An electron on a dipole of charges ±1 at a separation of 4 in a magnetic field of 8, m = −1: finding a lower bound with a short, complete proof

An electron moves around two fixed point charges on the z axis: A, of charge 1, at z = −2, and B, of charge −1, at z = 2. Its distances are a from A, b from B and ρ from the axis. A magnetic field of strength 8 is parallel to z. In the symmetric gauge, and with spin left out, it adds 8²/8 times the squared distance from the axis, and 8/2 times the angular momentum about it. E is the lowest level with angular momentum −1 about the z axis. In atomic units, without the constant Coulomb energy between A and B,
  H = −∇²/2 + V, with V = −1/a + 1/b − 4 + 8ρ².
A large variational calculation gives E ≈ 3.22035 (computed), and the continuum for this symmetry starts at 4. The task is to prove a lower bound without a basis set, and to find an upper bound.

Use the prolate spheroidal coordinates λ = (a + b)/4 and μ = (a − b)/4, and let p = λ² − μ², so that λ ≥ 1, −1 ≤ μ ≤ 1 and V = 32(1 − μ²)(λ² − 1) − 4 + μ/p. The lowest state is unique and has no nodes beyond those that its symmetry forces, so it is χ times a function of λ and μ, where χ = x − iy. As ∇²χ = 0, ∇²(χf) = χΔf, where Δf = ∇²f + 2∇χ·∇f/χ. Then
  |∇λ|² = (λ² − 1)/(4p), |∇μ|² = (1 − μ²)/(4p), ∇λ·∇μ = 0, Δλ = λ/p, Δμ = −μ/p.

The local energy of φ = χ exp(−S) is
  W = Hφ/φ = V + ΔS/2 − |∇S|²/2.
For any state ψ of this form, integration by parts gives ⟨ψ|H − W|ψ⟩ = ∫|∇ψ − ψ∇φ/φ|²/2 ≥ 0, so E ≥ inf W (Barta's inequality). Here S must be finite inside the region. It may have cusps, but no kink across a surface, which would add a delta function to W. To be checked by hand, the proof must be short, so allow at most 30 terms in the numerator of W minus a constant, as one fraction in λ and μ. Limits are for ε → 0⁺. Proved bounds are rounded outwards.

A beam search adds simple terms to S one at a time, within that limit, with constants sized from the variational calculation. At each step it keeps up to three forms of S, judged by their gap to the computed E and the length of the numerator, and in all it tries about 170. The steps below retrace the start of the winning form, and show in hindsight that all but the last fall short of the final bound. Each new term is compared with others that are picked afterwards, from those that do clearly worse, or from the best few of those that are too long for the search.

Start with S = αλ + βμ, for which
  W = −α²(λ² − 1)/(8p) − β²(1 − μ²)/(8p) + 32(1 − μ²)(λ² − 1) − 4 + αλ/(2p) + (2 − β)μ/(2p).
A search over simple configurations finds one that bounds inf W from above.
  At λ = 1/ε + 1, μ = 1 (far away, on the axis, on the side of B), W tends to W₁ = −α²/8 − 4.
So inf W ≤ W₁ = −4 − α²/8. Whatever the coefficients, that is at most −4.

Some candidates for a term γf, with all the coefficients optimized (computed):
  f | terms in the numerator | best γ | inf W
  μ/λ² | 18 | no gain (meaning under about 1% of what is left to gain)
  λ²(1 − μ²) | 15 | 4.9 | 0.0
  1/(1 + λ − μ) | 52 | no gain
  (1 − μ²)(λ² − 1)/λ | 25 | 14 | −4.0
  1/(4 − μ) | 30 | no gain
The winning form has f = λ²(1 − μ²), for which Δf = −(1 − 4λ² − μ²)/(2p), so that S = αλ + βμ + γλ²(1 − μ²) and
  W = γ(1 − μ²)(λ² − 1)/(4p) + 32(1 − μ²)(λ² − 1) − 4 + αλ/(2p) + (2 − β)μ/(2p) + 3γλ²(1 − μ²)/(4p) + γλ²μ²/p − (α + 2γλ(1 − μ²))²(λ² − 1)/(8p) − (1 − μ²)(β − 2γλ²μ)²/(8p).
A search over simple configurations finds a few that bound inf W from above.
  At λ = 1/ε + 1, μ = 1 (far away, on the axis, on the side of B), W tends to W₁ = −α²/8 + γ − 4.
  At λ = 1, μ = 0.5 (between A and B, 1.0 from B), W is W₂ = −β²/8 + βγ/4 − γ²/8 + 2α/3 − β/3 + 13γ/12 − 10/3.
  At λ = 1, μ = −0.5 (between A and B, 1.0 from A), W is W₃ = −β²/8 − βγ/4 − γ²/8 + 2α/3 + β/3 + 13γ/12 − 14/3.
So inf W ≤ W₁/3 + W₂/3 + W₃/3 = −α²/24 − β²/12 − γ²/12 + 4α/9 + 19γ/18 − 4 = 19/36 − (3α − 16)²/216 − β²/12 − (3γ − 19)²/108. Whatever the coefficients, that is at most 0.6.

Some candidates for a term δf, with all the coefficients optimized (computed):
  f | terms in the numerator | best δ | inf W
  λ/(3 + λ) | 37 | 20 | 0.6
  μ²/λ² | 24 | 2.4 | 0.9
  μ² | 16 | 7.7 | 2.9
  ln(λ) | 17 | 3.9 | 0.6
  (1 − μ²)(λ² − 1)/(3 + λ) | 40 | 7.4 | 0.4
  λ² | 15 | no gain
  μ/λ² | 26 | no gain
The winning form has f = μ², for which Δf = (1 − 5μ²)/(2p), so that S = αλ + βμ + γλ²(1 − μ²) + δμ².
The winning form has one more term, λμ³, which raises inf W to about 2.99 (computed). But no short proof is found beyond this step, so stop here.
This step's optimum has α ≈ 1.15, β ≈ 1.98, γ ≈ 7.16 and δ ≈ 7.72. To leave room to round the coefficients, aim for E ≥ 2.8. No short proof of that is found, so settle for E ≥ 2.7. The best bound proved along the way is E ≥ 2.97, with S = 3λ/10 + 9μ/5 + 15λ²(1 − μ²)/2 + 13μ²/2 − λμ³, but its proof is not short enough to check by hand.

Round the coefficients to fractions one at a time, optimizing the rest again. Repeat with larger denominators, and keep the shortest proof found. With S = 2λ/3 + 2μ + 22λ²(1 − μ²)/3 + 23μ²/3,
  ∂S/∂λ = 2/3 + 44λ(1 − μ²)/3
  ∂S/∂μ = 2 + 46μ/3 − 44λ²μ/3
  ΔS = (1 + 4λ − 12μ + 88λ² − 93μ²)/(6p)
Multiply W − 2.7 by D = 180(λ² − μ²), which is positive, one part at a time:
  D(V − 2.7) = 180μ − 6966λ² + 6966μ² + 5760λ⁴ − 5760μ⁴ − 5760λ⁴μ² + 5760λ²μ⁴
  DΔS/2 = 15 + 60λ − 180μ + 1320λ² − 1395μ²
  D|∇S|²/2 = 10(1 + 22λ − 22λμ²)²(λ² − 1) + 10(1 − μ²)(3 + 23μ − 22λ²μ)²
    = 80 − 440λ + 1380μ − 4830λ² + 5200μ² + 440λ³ − 1320λ²μ + 440λμ² − 1380μ³ + 4840λ⁴ − 440λ²μ² − 5290μ⁴ − 440λ³μ² + 1320λ²μ³ − 4840λ⁴μ² + 5280λ²μ⁴
  N = D(W − 2.7) = −65 + 500λ − 1380μ − 816λ² + 371μ² − 440λ³ + 1320λ²μ − 440λμ² + 1380μ³ + 920λ⁴ + 440λ²μ² − 470μ⁴ + 440λ³μ² − 1320λ²μ³ − 920λ⁴μ² + 480λ²μ⁴
Put λ = 1 + w and μ = 2v − 1, with 0 ≤ v ≤ 1 and w ≥ 0. Then
  N = 596v + 268w − 916v² − 10560vw + 104w² + 160v³ + 47040v²w + 5920vw² + 160v⁴ − 51840v³w + 12320v²w² + 12960vw³ + 15360v⁴w − 25920v³w² − 12960v²w³ + 3680vw⁴ + 7680v⁴w² − 3680v²w⁴
    = 50w(1 − v)²(2 − 21v)² + 2w(1 − v)(2 − 21v)²(7 + 12w) + 420v(1 − 5w)²(1 − v)² + v(1 − 5w)²(1 − v)(101 + 500w) + v(1 − v)(15v³ + 10654vw² + 6690v³w + 3680w⁴ + 460v³w³) + (1 − v)²(75v + 9w + 175v² + 15v³ + 6690v³w + 7591v²w² + 460vw³ + 460v²w³ + 460v³w³) + 3w + 8w² + 121v²w + 7vw² + 144v³w + 89v⁴w²
In the final forms, every term is a product of squares and of factors that are nonnegative in the allowed ranges, so W ≥ 2.7 everywhere, and E ≥ 2.7.

For an upper bound, try ψ = χP exp(−S), with S = αλ and P a polynomial. With the parameters optimized (computed), a constant polynomial gives 4.417. Add up to three more terms, one at a time, for as long as each closes at least 5% of the gap to the computed E and leaves the working short.
For the first of them, 11 candidates are tried. The best, and a few of those that do clearly worse, would give:
  λμ²: 4.374
  λμ: 4.171
  λ: 4.403
Keep λμ.
The other 10 are tried for the next term, and are listed in the same way:
  μ⁴: 4.171
  μ³: 4.153
  μ: 4.142
  (1 − μ²)(λ² − 1): 4.056
Keep (1 − μ²)(λ² − 1).
The other nine are tried for the next term, and are listed in the same way:
  μ: 4.046
  μ⁴: 4.052
  μ³: 4.053
  λ²μ²: 3.998
  λ²: 3.897
Keep λ².

Take S = 12λ and P = 5 + 2λμ + 10(1 − μ²)(λ² − 1) − 7λ². By the variational principle E ≤ ⟨WP² + |∇P|²/2⟩/⟨P²⟩, where ⟨X⟩ is the mean of X with weight |χ|² exp(−2S). Here
  W = V + ΔS/2 − |∇S|²/2 = 18/p − 36 + 6λ/p + μ/p − 18λ²/p + 32λ² + 32μ² − 32λ²μ²
  P² = 25 − 30λ² − 20λμ − 100μ² + 9λ⁴ + 12λ³μ + 164λ²μ² + 40λμ³ + 100μ⁴ − 60λ⁴μ² − 40λ³μ³ − 200λ²μ⁴ + 100λ⁴μ⁴
  |∇P|²/2 = −(8λ² − 14λμ − 99μ² − 9λ⁴ + 14λ³μ + 140λ²μ² + 100μ⁴ − 40λ⁴μ² − 100λ²μ⁴)/(2p)
The volume element times |χ|² is proportional to (1 − μ²)(λ² − 1)(λ² − μ²), with μ from −1 to 1 and λ from 1 to ∞. Every integrand is then a polynomial times exp(−kλ), and the integrals Aₙ of λⁿ exp(−kλ) obey Aₙ = A₀ + nAₙ₋₁/k.
With the exact means, ⟨P²⟩ ≈ 3.93416 and ⟨WP² + |∇P|²/2⟩ ≈ 15.4144, which proves E ≤ 3.919.

Together, 2.7 ≤ E ≤ 3.919, a window of 1.219. The continuum for this symmetry starts at 4, so the state is bound.